Bounds on the spread of a π₁ hole in imidazol-2-one

Imidazol-2-one, C₃H₄N₂O, is the planar ring NH–C(O)–NH–CH–CH, numbered 1 to 5 in that order, with O6 on C2. The ring atoms lie on a circle in the yz plane, with z pointing from its centre to C2 and numbers increasing from +z towards +y, and outside bonds are radial. Its bonds, and their symmetric copies, are N1–C2 = 1.39, N3–C4 = 1.39, C4–C5 = 1.36, C2–O6 = 1.22, N–H = 1.01 and C–H = 1.09 Å. Ĥ is the Coulomb Hamiltonian of 8 π electrons (36 more are frozen) in 6 orbitals: π₁² π₂² π₃² π₄² of Hartree–Fock (RHF) in cc-pVDZ, and the 2 virtual π combinations closest to the STO-3G space. Its rounded integrals define a finite-basis problem, not the continuum one. Energies are in eV, with totals counted from E(RHF) = −299.720 Eh. The Fock levels are π₁ −17.18 (26% on C2), π₂ −12.82 (52% on O6), π₃ −12.50 (45% each on N1 and N3), π₄ −8.05 (27% each on C4 and C5), π₅ 8.06 (45% each on C4 and C5) and π₆ 8.68 (59% on C2). Percentages are uncertified weights of orbitals on atoms and, below, of vectors in excitations i → a of the RHF determinant (only the largest are listed).

ψ is the lowest of 57 ¹A₁ states (in C₂v). An electron is suddenly removed from π₁. Bound the probability F(t) that the ion is left less than t above ψ, from k Lanczos steps on the normalized hole state. Their diagonal and off-diagonal elements a_k and b_k are fixed by its first 2k energy moments (ψ comes from an untimed, verified diagonalization). Bounds are rounded outwards. Widths are taken from the printed bounds; other table entries, intermediate steps and diagnostics use unrounded values.

The π₁ spin orbital has occupation 0.9942, and its hole spreads over 108 ²B₁ states with mean a₁ = 17.227, against Koopmans' 17.18. The variance, b₁² = 3.747², is 26% π₂ π₄ → π₆, 25% π₃ π₄ → π₅ and 20% π₃² → π₆. By Cantelli, F(13) ≤ 3.747²/(3.747² + 4.227²) ≈ 0.441 and F(25) ≥ 7.773²/(3.747² + 7.773²) ≈ 0.811.

With a₂ = 25.643 and b₂ = 6.949, the orthonormal polynomials at t = 19 are p₁ = 1.773/3.747 = 0.4732 and p₂ = (−6.643×0.4732 − 3.747)/6.949 = −0.9916. So a line at 19 can hold at most 1/(1 + 0.4732² + 0.9916²) ≈ 0.454. It does so when the Lanczos matrix is extended to 3×3 with the diagonal element 19 − 6.949×0.4732/(−0.9916) ≈ 22.3, which gives the rounded weights 0.5055 at 14.4, 0.4531 at 19 and 0.0414 at 31.7. By the Chebyshev–Markov–Stieltjes inequalities, its weight below t, without and with that line, encloses the true one: F(19) is in [0.505, 0.959]. No gap is needed.

The chain goes on with (a, b) = (32.7, 11.5), (37.3, 13.3), …, and 32 steps take 3 ms. The table bounds F(t), and its last row the most that any cell of a fine partition of the energy axis can hold:
t | k = 1 | k = 2 | k = 4 | k = 8 | k = 16 | k = 32
13 | [0, 0.441] | [0, 0.220] | [0, 0.077] | [0, 0.048] | [0.002, 0.008] | [0.003, 0.004]
15 | [0, 0.740] | [0, 0.671] | [0, 0.651] | [0.001, 0.620] | [0.064, 0.554] | [0.508, 0.509]
16 | [0, 0.904] | [0, 0.898] | [0.113, 0.821] | [0.215, 0.773] | [0.460, 0.615] | [0.508, 0.509]
17 | [0, 0.997] | [0.116, 0.937] | [0.374, 0.861] | [0.453, 0.824] | [0.512, 0.782] | [0.765, 0.766]
18 | [0.040, 1] | [0.335, 0.950] | [0.522, 0.893] | [0.570, 0.868] | [0.672, 0.826] | [0.765, 0.766]
19 | [0.182, 1] | [0.505, 0.959] | [0.605, 0.923] | [0.646, 0.901] | [0.755, 0.845] | [0.765, 0.766]
21 | [0.503, 1] | [0.687, 0.975] | [0.710, 0.964] | [0.766, 0.936] | [0.805, 0.913] | [0.840, 0.841]
25 | [0.811, 1] | [0.827, 0.999] | [0.868, 0.990] | [0.885, 0.984] | [0.909, 0.970] | [0.923, 0.942]
any one line | ≤ 1 | ≤ 0.91 | ≤ 0.78 | ≤ 0.69 | ≤ 0.54 | ≤ 0.51

Diagonalization (uncertified) finds the main lines 0.51 at 14.83 (47% π₁ hole), 0.26 at 16.92 (45% π₄² → π₆), 0.075 at 19.10 (64% π₃ π₄ → π₅) and 0.060 at 21.57 (33% π₃ π₄ → π₅). By k = 32, at least 49% of the π₁ hole is provably outside its strongest line.

For each hole, the same bounds on F at a window's two ends bound the weight in it:
hole | occupation | a₁ | b₁ | k | heaviest Ritz line | window | weight in it
π₁ | 0.994 | 17.23 | 3.75 | 32 | 0.505 at 14.83 | 13 to 17 | [0.761, 0.762]
π₂ | 0.986 | 13.20 | 4.28 | 32 | 0.799 at 11.53 | 10 to 14 | [0.799, 0.800]
π₃ | 0.996 | 12.46 | 4.17 | 32 | 0.928 at 11.37 | 9 to 13 | [0.927, 0.928]
π₄ | 0.973 | 8.52 | 3.60 | 32 | 0.944 at 7.77 | 6 to 10 | [0.944, 0.945]